Sums of squares for the gap of a qutrit chain with a matrix-product ground state

On an infinite chain with the states |0⟩, |1⟩, |2⟩, Ω has amplitudes ⋯A(s₁)A(s₂)⋯, where
A(0) = [[1,−1], [−1,−1]]
A(1) = [[1,1], [1,−2]]
A(2) = [[1,−1], [2,1]]
In H = Σhᵢ, each h projects 2 adjacent sites on the kernel of their density matrix in Ω. Bound the bulk gap Δ.

All bounds are rounded outwards (lower ones down, upper ones up). The percentage width comes from the printed bounds, as does the percentage after “at least”, which is rounded down.

The entries of A(s₁)A(s₂) give the 2-site states that occur in Ω:
(1,1): 2|00⟩ − |02⟩ + 2|11⟩ + 3|12⟩ + 2|20⟩ − |22⟩
(1,2): 3|01⟩ − 2|02⟩ − 2|10⟩ − |11⟩ + 3|21⟩ − 2|22⟩
(2,1): −2|01⟩ − 3|02⟩ + 3|10⟩ − |11⟩ − 3|12⟩ + |20⟩ + 3|21⟩ + 4|22⟩
(2,2): 2|00⟩ + |01⟩ + |10⟩ + 5|11⟩ − 3|12⟩ − 3|20⟩ − |22⟩
They span 4 of 9 dimensions. Products of length 2 span all 2×2 matrices and 3 sites have exactly 4 zero-energy states. So on any longer stretch those differ only by their end indices, and Ω is the infinite chain's only one. The range of h is the orthogonal complement, spanned by these vectors:
|01⟩ + 3|10⟩ − |11⟩ + |12⟩ − |20⟩ − |22⟩
3|00⟩ + 2|01⟩ + |02⟩ − |10⟩ − |11⟩ − |12⟩ + |20⟩ − |21⟩ + 2|22⟩
|01⟩ − 2|02⟩ − |10⟩ − 2|12⟩ + 2|20⟩ − 3|21⟩
3|00⟩ − |01⟩ − 2|11⟩ − 2|12⟩ + |20⟩ − |21⟩ − 2|22⟩
|00⟩ − |02⟩ − 2|10⟩ + 2|12⟩ − 3|20⟩ + 3|22⟩

The transfer map E(X) = ΣA(s)XA(s)ᵀ is [[3,−1,−1,3], [2,−2,0,−2], [2,0,−2,−2], [6,1,1,6]] on X₁₁,X₁₂,X₂₁,X₂₂. From (x + 2)(x − 9)(x² + 2x + 8) = 0 its top eigenvalue is λ = 9, with left eigenvector L = diag(1, 1) and right R = [[37,−6], [−6,70]]. The next in modulus is 2.83e^(±0.62πi), so the correlation length is 0.864.

One site has density matrix [[214,64,−7], [64,436,−81], [−7,−81,313]]/963. A single mode Σₓe^(ikx)(Oₓ − ⟨O⟩)Ω is orthogonal to Ω, so Δ is at most its energy f/S, where f and S are the Fourier sums over all x of ⟨O₀†HOₓ⟩ and of the connected Cₓ = ⟨O₀†Oₓ⟩. Cₓ and S come from unrounded values:
O | ⟨O⟩ | C₀, C₁, C₂ | f | k | S | Δ ≤
|0⟩⟨0| | 2/9 | 14/81, 0, 0 | 0.288 + 0.0175 cos k | π | 14/81 | 1.57
|0⟩⟨1| | 64/963 | 0.448, −0.0711, 0.0158 | 0.5614 − 0.01774 cos k | π | 0.6347 | 0.913
|0⟩⟨2| | −7/963 | 0.325, −0.0249, −0.0282 | 0.443 − 0.0440 cos k | π/2 | 0.383 | 1.16
|1⟩⟨0| | 64/963 | 0.218, −0.0711, 0.0158 | 0.1986 − 0.03551 cos k | π | 0.4042 | 0.580
|1⟩⟨1| | 436/963 | 0.248, 0.0360, −0.00358 | 0.306 + 0.0690 cos k | π/3 | 0.292 | 1.17
|1⟩⟨2| | −9/107 | 0.318, −0.0455, −0.0139 | 0.297 − 0.0261 cos k | 2π/3 | 0.397 | 0.781
|2⟩⟨0| | −7/963 | 0.222, −0.0249, −0.0282 | 0.2315 − 0.02530 cos k | π/2 | 0.2797 | 0.828
|2⟩⟨1| | −9/107 | 0.446, −0.0455, −0.0139 | 0.4550 − 0.02304 cos k | 2π/3 | 0.5245 | 0.890
|2⟩⟨2| | 313/963 | 0.219, 0.0101, −0.00243 | 0.321 − 0.0344 cos k | 0 | 0.234 | 1.23
Optimizing a plane wave of one tensor B that replaces the A's on 1, 2, 3, 4, 5 sites (8, 24, 72, 216, 648 parameters, 2 s) gives Δ ≤ 0.321, 0.3014, 0.3006, 0.3005, 0.3005 at k = 5π/8.

Lower bounds. Let εₘ be the least nonzero level of m consecutive terms with open ends. Terms more than 1 apart commute, so their products are ≥ 0, and ‖h‖ ≤ 1. Squaring the block and adding its translates, as Knabe did, then gives Δ ≥ (mεₘ − 1)/(m − 1). Gosset and Mozgunov's weights j(m + 1 − j) on the terms give (25/21)(ε₄ − 1/5) at m = 4. More flexibly, a semidefinite program makes Σᵢⱼhᵢhⱼ/(m − |i − j|) − γΣhᵢ/m + Y⊗1 − 1⊗Y ≥ 0 on the block, where Y acts on the excited states of m − 1 terms, within each class of strings that they connect. Over all translates Y cancels and only distant products are missing, so H² ≥ γH and Δ ≥ γ.
m | largest matrix | εₘ ≥ | Knabe | Gosset–Mozgunov | unknowns in Y | γ | seconds
2 | 27 | 0.3350 | none | none | 15 | fails (≈ −0.086) | 0.01
3 | 81 | 0.3228 | none | 0.0316 | 276 | 0.268 | 0.09
4 | 243 | 0.3213 | 0.0950 | 0.144 | 3003 | 0.2983 | 9

What mattered at m = 3. Each version of that inequality is limited by a worst block state (uncertified), whose products at distance 0, 1, … add up to about the best γ, in units of its energy. With Y = 0 it has 24, 51, 25% of its energy on successive terms, whereas Y forces equal shares.
version | products by distance | γ
Y = 0 | 1.000, −1.018, 0.016 | none
no products beyond distance 1 | 1.0000, −0.9515 | 0.0485
full | 1.000, −0.798, 0.067 | 0.268

So 0.2983 ≤ Δ ≤ 0.3005, a width of 0.73% of the upper bound. The level ε₄ exceeds Δ by at least 6.9%. A ring of 9 sites has gap 0.303 (uncertified), but these bounds are for the infinite chain.